The spinless Salpeter equation for a particle of mass 1 in a hollow Gaussian well

In the continuum in three dimensions (ħ = c = 1), H = √(p² + 1) + V(r), with V = −0.3r²e^(−0.15r²). Bound the lowest level E for ℓ = 0, 1 and 2. Gaps are relative to the binding energy below 1.

Bounds are rounded outwards (lower ones down, upper ones up). Gaps and other percentages come from the printed numbers.

Two local substitutes for the root give lower bounds. One is Herbst's inequality, which in the sector ℓ is |p| ≥ C/r with C = 2Γ(ℓ/2 + 1)²/Γ(ℓ/2 + ½)². It's applied after √(p² + 1) ≥ s|p| + √(1 − s²) for any s in [0, 1]. The other uses that the square root is operator monotone: for any φ(r), 1 + p² ≥ M = 1 + φ′ + (2ℓ + 2)φ/r − φ², so H ≥ V + √M if M ≥ 0. From above, the root lies below each tangent (1 + p² + μ²)/(2μ), which gives a Schrödinger operator, and Ritz's method can take it exactly in momentum space. All bounds are proved in interval arithmetic. Brackets show the gap to the best bound on the other side.

For ℓ = 0, where the binding energy is about 0.460 (uncertified):
- With C = 2/π and s = 0.24, V + 0.24C/r ≥ −0.6772, with its minimum at r ≈ 2.6, and the mass adds about 0.9708, so E ≥ 0.293 (54%).
- φ = 20r/(100 + r²) gives M = 1 + 60/(100 + r²) − 440r²/(100 + r²)² and E ≥ 0.396 (31%), tightest at r ≈ 2.8.
- φ = 20r/(100 + r²) − 0.4r/(1 + r²) gives M = 1 − 1.2/(1 + r²) + 60/(100 + r²) + 0.64r²/(1 + r²)² + 16r²/((1 + r²)(100 + r²)) − 440r²/(100 + r²)² and E ≥ 0.422 (26%), tightest at r ≈ 2.7.
- The best φ solves a Klein–Gordon problem: a validated node count shows 1 + p² ≥ max(0.5371 − V, 0)², so E ≥ 0.5371 (0.71%).
- The nonrelativistic tangent μ = 1 adds 1 to the level of p²/2 + V, at most −0.44167, so E ≤ 0.5584 (4.6%).
- The tangent μ = 1.14 adds about 1.00860 to the level of p²/2.28 + V, at most −0.45950, so E ≤ 0.5491 (2.6%).
- The radial function e^(−0.49r) has ⟨V⟩ ≈ −0.45947 and ⟨p²⟩ = 0.2401, so Jensen's inequality would put its kinetic term below 1.11360. Its momentum density, ∝ p²/(p² + 0.2401)⁴, gives about 1.10478, so E ≤ 0.6454 (24%).
- Polynomials of 4, 6 and 8 terms times e^(−2r) give E ≤ 0.55958, 0.54074 and 0.54035 (1.3 s).
So 0.5371 ≤ E ≤ 0.54035, a gap of 0.71%. The last Ritz step gained 12% of that.

For ℓ = 1, where the binding energy is about 0.327 (uncertified):
- With C = π/2 and s = 0.49, V + 0.49C/r ≥ −0.4508, with its minimum at r ≈ 2.8, and the mass adds about 0.8717, so E ≥ 0.420 (77%).
- φ = 0.27r e^(−0.1r) gives M = 1 + 1.35e^(−0.1r) − 0.027r e^(−0.1r) − 0.0729r²e^(−0.2r) and E ≥ 0.553 (37%), tightest at r ≈ 2.8.
- The best φ gives E ≥ 0.6709 (0.74%).
- The nonrelativistic tangent μ = 1 adds 1 to the level of p²/2 + V, at most −0.28593, so E ≤ 0.7141 (13%).
- The tangent μ = 1.26 adds about 1.02683 to the level of p²/2.52 + V, at most −0.34363, so E ≤ 0.6832 (3.8%).
- The radial function r e^(−0.72r) has ⟨V⟩ ≈ −0.47821 and ⟨p²⟩ = 0.5184, so Jensen's inequality would put its kinetic term below 1.23224. Its momentum density, ∝ p⁴/(p² + 0.5184)⁶, gives about 1.21710, so E ≤ 0.7389 (21%).
- Polynomials of 4, 6 and 8 terms times r e^(−2r) give E ≤ 0.67494, 0.67401 and 0.67331 (1.5 s).
So 0.6709 ≤ E ≤ 0.67331, a gap of 0.74%. The last Ritz step gained 29% of that.

For ℓ = 2, where the binding energy is about 0.155 (uncertified):
- With C = 8/π and s = 0.65, V + 0.65C/r ≥ −0.1487, with its minimum at r ≈ 3.0, and the mass adds about 0.7599, so E ≥ 0.611 (151%).
- φ = 11r/(25 + r²) gives M = 1 + 77/(25 + r²) − 143r²/(25 + r²)² and E ≥ 0.753 (59%), tightest at r ≈ 3.3.
- φ = 14r/(25 + r²) − 1.8r/(4 + r²) gives M = 1 − 12.6/(4 + r²) + 98/(25 + r²) + 0.36r²/(4 + r²)² + 50.4r²/((25 + r²)(4 + r²)) − 224r²/(25 + r²)² and E ≥ 0.785 (39%), tightest at r ≈ 3.1 and 9.4.
- The best φ gives E ≥ 0.8429 (1.4%).
- The nonrelativistic tangent μ = 1 adds 1 to the level of p²/2 + V, at most −0.08112, so E ≤ 0.9189 (49%).
- The tangent μ = 1.39 adds about 1.05471 to the level of p²/2.78 + V, at most −0.19675, so E ≤ 0.8580 (9.7%).
- The radial function r² e^(−0.91r) has ⟨V⟩ ≈ −0.45013 and ⟨p²⟩ = 0.8281, so Jensen's inequality would put its kinetic term below 1.35208. Its momentum density, ∝ p⁶/(p² + 0.8281)⁸, gives about 1.33227, so E ≤ 0.8822 (25%).
- Polynomials of 4, 6 and 8 terms times r² e^(−2r) give E ≤ 0.84640, 0.84571 and 0.84501 (1.6 s).
So 0.8429 ≤ E ≤ 0.84501, a gap of 1.4%. The last Ritz step gained 33% of that.

The step from ℓ = 0 to ℓ = 1 is therefore between 0.1305 and 0.1363.